Eight impenetrable particles of unequal masses

Point particles of masses 2, 4, 2, 3, 2, 1, 4 and 3 keep that order in a hard box of length 1. H = −Σ(1/mᵢ)∂ᵢ², and ψ vanishes at every contact, so this is a billiard in an 8-simplex. Bound its ground energy E, in units of π².

Bounds are rounded outwards (lower ones down, upper ones up). Percentages come from the printed bounds.

Equal masses m are free fermions with E = 204/m, and adding mass lowers E, so 51 ≤ E ≤ 204.

Let s₀, …, s₈ be the gaps. Their product φ is positive, and its local energy Hφ/φ, whose minimum is a lower bound (Barta), is 1/(s₀s₁) + 1/(2s₁s₂) + 1/(s₂s₃) + 2/(3s₃s₄) + 1/(s₄s₅) + 2/(s₅s₆) + 1/(2s₆s₇) + 2/(3s₇s₈). Apply AM–GM with the weights (7, 3, 6, 4, 5, 8, 3, 6)/42. The resulting monomial is least at s = (7, 10, 9, 10, 9, 13, 11, 9, 6)/84, so π²E ≥ 8×42³/(6⁶·7⁷·8⁸·9²⁷·10²⁵·11¹¹·12¹⁶·13¹³·14⁷·18⁶)^(1/42), or E ≥ 55.82.

Dropping the kinetic energy of every (k + 1)-th particle turns it into a wall that may stand anywhere. A block between walls costs e/length², and by Hölder the blocks together cost at least (Σ∛e)³. Unequal blocks are triangles and tetrahedra, certified by finite elements. Their e and all cube roots are rounded down.

k | frozen particles | blocks' masses and e | cost
1 | 1, 3, 5, 7 | (4) 1/4; (3) 1/3; (1) 1; (3) 1/3 | (0.629 + 0.693 + 1 + 0.693)³ ≥ 27.40
1 | 2, 4, 6, 8 | (2) 1/2; (2) 1/2; (2) 1/2; (4) 1/4 | (0.793 + 0.793 + 0.793 + 0.629)³ ≥ 27.21
2 | 1, 4, 7 | (4, 2) 1.821; (2, 1) 3.643; (3) 1/3 | (1.221 + 1.538 + 0.693)³ ≥ 41.13
2 | 2, 5, 8 | (2) 1/2; (2, 3) 2.062; (1, 4) 2.812 | (0.793 + 1.272 + 1.411)³ ≥ 41.99
2 | 3, 6 | (2, 4) 1.821; (3, 2) 2.062; (4, 3) 1.450 | (1.221 + 1.272 + 1.131)³ ≥ 47.59
3 | 1, 5 | (4, 2, 3) 4.873; (1, 4, 3) 6.896 | (1.695 + 1.903)³ ≥ 46.57
3 | 2, 6 | (2) 1/2; (2, 3, 2) 6.265; (4, 3) 1.450 | (0.793 + 1.843 + 1.131)³ ≥ 53.45
3 | 3, 7 | (2, 4) 1.821; (3, 2, 1) 8.116; (3) 1/3 | (1.221 + 2.009 + 0.693)³ ≥ 60.37
3 | 4, 8 | (2, 4, 2) 5.861; (2, 1, 4) 7.369 | (1.802 + 1.945)³ ≥ 52.60

Each particle moves in k of its k + 1 rows, so E ≥ 27.40 + 27.21 ≥ 54.61, E ≥ (41.13 + 41.99 + 47.59)/2 ≥ 65.35 and E ≥ (46.57 + 53.45 + 60.37 + 52.60)/3 ≥ 70.99. From above, try Πsᵃ, with a power a for each gap.

gap | adjacent Σ1/m | a | Σ(1/m)/(2a − 1) | mean s
s₀ | 1/2 | 5/4 | 1/3 | 3.5/35.5 = 0.099
s₁ | 1/2 + 1/4 = 3/4 | 3/2 | 3/8 | 4/35.5 = 0.113
s₂ | 1/4 + 1/2 = 3/4 | 3/2 | 3/8 | 4/35.5 = 0.113
s₃ | 1/2 + 1/3 = 5/6 | 3/2 | 5/12 | 4/35.5 = 0.113
s₄ | 1/3 + 1/2 = 5/6 | 3/2 | 5/12 | 4/35.5 = 0.113
s₅ | 1/2 + 1 = 3/2 | 7/4 | 3/5 | 4.5/35.5 = 0.127
s₆ | 1 + 1/4 = 5/4 | 7/4 | 1/2 | 4.5/35.5 = 0.127
s₇ | 1/4 + 1/3 = 7/12 | 5/4 | 7/18 | 3.5/35.5 = 0.099
s₈ | 1/3 | 5/4 | 2/9 | 3.5/35.5 = 0.099

With Σ(2a + 1) = 35.5 and the fourth column's sum, Dirichlet's integral gives π²E ≤ 34.5×33.5×(653/180)/4. A polynomial factor improves on it:

degree | terms | E ≤ | excess over 70.99 | time
0 | 1 | 106.3 | 50% | 7 ms
1 | 9 | 104.7 | 47% | 7 ms
2 | 45 | 97.11 | 37% | 10 ms
3 | 165 | 94.80 | 34% | 50 ms

So 70.99 ≤ E ≤ 94.80, where the lower bound is that of k = 3. The last trial state has the mean gaps (0.094, 0.109, 0.110, 0.114, 0.116, 0.139, 0.132, 0.101, 0.085).